A renormalized lower bound for the spin-1 XYZ chain with single-ion anisotropy

Each site n ∈ ℤ has a spin Sₙ of length 1 (ħ = 1), and

H = Σₙ [−SˣₙSˣₙ₊₁ − 0.75 SʸₙSʸₙ₊₁ + 0.5 SᶻₙSᶻₙ₊₁ − (Sᶻₙ)²].

Bound the ground-state energy per site, e, by consistent marginals that a matrix-product tensor compresses.

Bounds are rounded outwards (lower ones down, upper ones up). Gaps come from the printed numbers.

Take the matrix-product state with A(+) = [[−7, −5], [5, 3]], A(0) = [[8, 0], [0, 4]] and A(−) = [[−7, 5], [−5, 3]]. On the entries 11, 12, 22 of a symmetric M, its transfer map M → ΣAMAᵀ is [[162, 0, 50], [0, −60, 0], [50, 0, 34]], with leading eigenvalue 98 + 2√1649 ≈ 179.22. Contracting with the fixed point [[0.744, 0], [0, 0.256]] (shown rounded) on both sides gives ⟨SˣₙSˣₙ₊₁⟩ = 0.70213, ⟨SʸₙSʸₙ₊₁⟩ = 0.24476, ⟨SᶻₙSᶻₙ₊₁⟩ = −0.35923 and ⟨(Sᶻₙ)²⟩ = 0.67128, so e ≤ −1.7365. Bond dimension χ = 48 gives e ≤ −1.7636. The best product state found has −1.5625, which puts the correlation energy at about 0.2011. Gaps to −1.7636, in brackets below, are fractions of that.

Minimizing the energy over density matrices of a window whose left and right marginals agree gives e ≥ −2.202 on 2 sites (218%), −1.856 on 3 (46%), −1.838 on 4 (37%) and −1.800 on 5 (18%), the last in 1 s.

Beyond four sites, keep only ω = (1⊗W⊗1)ρ(1⊗W⊗1)ᵀ, of side 9χ², where W sends the inner spins to the product of their matrices: ++ → [[24, 20], [−20, −16]], +0 → [[−56, −20], [40, 12]], +− → [[74, −50], [−50, 34]], 0+ → [[−56, −40], [20, 12]], 00 → [[64, 0], [0, 16]], 0− → [[−56, 40], [−20, 12]], −+ → [[74, 50], [50, 34]], −0 → [[−56, 20], [−40, 12]], −− → [[24, −20], [20, −16]], and so on. If R and L multiply in one more spin's matrix on the right and on the left, the next length's ω′ ⪰ 0 has tr_right ω′ = (1⊗R)ω(1⊗R)ᵀ and tr_left ω′ = (L⊗1)ω(L⊗1)ᵀ. The state is also averaged over the rotation by π about z and the rotation by π about x, which the four-site ρ must respect. The true state meets all these conditions whatever the tensor, so each entry below is a lower bound on e. A column ends when it stalls, closes the gap or grows costly.

sites | side of ρ | the tensor above | a χ = 3 tensor with energy −1.752
6 | 729 | −1.794 (15%), 0.1 s | −1.793 (15%), 1 s
8 | 6561 | −1.787 (12%), 0.2 s | −1.781 (8.7%), 2 s
12 | 3¹² | −1.784 (10%), 0.4 s | −1.775 (5.7%), 5 s
16 | 3¹⁶ | −1.784 (10%), 0.6 s | −1.7727 (4.5%), 9 s
24 | 3²⁴ | not run | −1.7721 (4.2%), 18 s

Compression leaves a gap of 0.0085 at best in this table, 4.3 times smaller than the 0.0364 of five full sites. A random χ = 2 tensor gives −1.806 (21%) on 12 sites. Altogether −1.7721 ≤ e ≤ −1.7636. The lower bound comes from the table's entry for 24 sites and χ = 3, and the upper from the state with χ = 48, by separate certificates that are not printed.

uncertified mean | optimum on 24 sites, χ = 3 | a trial state of large χ
SˣₙSˣₙ₊₁ | 0.5107 | 0.5045
SʸₙSʸₙ₊₁ | 0.2932 | 0.2823
SᶻₙSᶻₙ₊₁ | −0.5593 | −0.5643
(Sᶻₙ)² | 0.7618 | 0.7653